The saturation field of the spin-1 XXZ chain with biquadratic exchange

Each site n ∈ ℤ has a spin Sₙ of length 1 (ħ = 1), and

H = H₀ − h Sᶻ_total, with H₀ = Σₙ [SˣₙSˣₙ₊₁ + SʸₙSʸₙ₊₁ + 0.5 SᶻₙSᶻₙ₊₁ − 0.5 (Sₙ·Sₙ₊₁)²].

Bracket h_sat, the least h at which the polarized state is a ground state.

Bounds and percentage ranges are rounded outwards (lower ends down, upper ends up). Excesses come from the printed numbers.

The polarized state has ⟨H₀⟩ = 0.5 × 1 − 0.5 × 1 = 0 per site. A magnon (one spin lowered by a step) of momentum k costs h + T(k), with T(k) = −1 + 2 cos k.

With u = cos k, h + T = h + 2u − 1. This is h + 1 at k = 0 and h − 3 at k = π. Over all k, the largest root in h occurs at k = π. Below it a magnon lowers the energy, so h_sat ≥ h₁ = 3, where h + T = 2(u + 1).

N magnons that change H₀ by E prove h_sat ≥ −E/N. A site named twice is lowered twice. On Bloch sums of the magnon pairs S₁S₁, S₁S₂, S₁S₃ and S₁S₄ with momentum 0, H₀ changes by [[−4, 3, 0, 0], [3, −2, 2, 0], [0, 2, −2, 2], [0, 0, 2, −2]], with lowest level at most −6.5753, so h_sat ≥ 3.2876, above h₁. Each row below limits the span from the first magnon to the last, in sites, which cramps the larger N.

N | greatest span | states | momentum | mean span | h_sat ≥ | above h₁?
2 | 48 | 49 | 0 | 0.8 | 3.3045 | yes
3 | 24 | 324 | π | 6.5 | 3.2120 | yes
4 | 12 | 430 | 0 | 7.1 | 3.2765 | yes
5 | 8 | 378 | π | 6.2 | 3.1274 | yes
6 | 6 | 216 | 0 | 5.3 | 2.8205 | no

The two magnons favour S₁S₁ (47%), S₁S₂ (35%) and S₁S₃ (12%), with the rest spread over other configurations.

From above, H is the sum of the translates of

K = Sˣ₁Sˣ₂ + Sʸ₁Sʸ₂ + (1/2) Sᶻ₁Sᶻ₂ − (1/2) (S₁·S₂)² − h[(1/2) (Sᶻ₁ + Sᶻ₂)],

whose polarized state lies below all its states with 1, 2, 3 and 4 magnons beyond h ≈ 3.000, 3.6794, 1.000 and 0.000, so h_sat ≤ 3.680. Longer runs of sites, and added terms that cancel between translates, give these upper bounds:

cluster | equal shares | best terms added | excess over 3.3045 | time
S₁S₂ | 3.680 | 3.680 | 11% | 0.04 s
S₁S₂S₃ | 3.952 | 3.50001 | 5.9% | 0.07 s
S₁…S₄ | 3.925 | 3.417 | 3.4% | 0.09 s
S₁…S₅ | 3.858 | 3.371 | 2.0% | 0.3 s

So 3.3045 ≤ h_sat ≤ 3.371, which exceeds h₁ by 10.1 to 12.4%. The lower bound comes from the row with N = 2 and greatest span 48, and the upper from the row S₁…S₅, by separate certificates that are not printed.

With coupling g on (Sₙ·Sₙ₊₁)², and 2, 3 and 4 magnons kept within spans of only 32, 16 and 10 sites, which can understate or hide their binding:

g | h₁ | reached at | from 2 to 4 magnons | best upper bound on S₁…S₅
−0.25 | 3 | k = π | not needed | 3.0001
−0.75 | 3 | k = π | 3.8339 (N = 2) | 3.8787
−1 | 3 | k = π | 4.4102 (N = 2) | 4.4393
−1.5 | 3 | k = π | 5.6100 (N = 2) | 5.6242
−2 | 3 | k = π | 6.8340 (N = 2) | 6.8422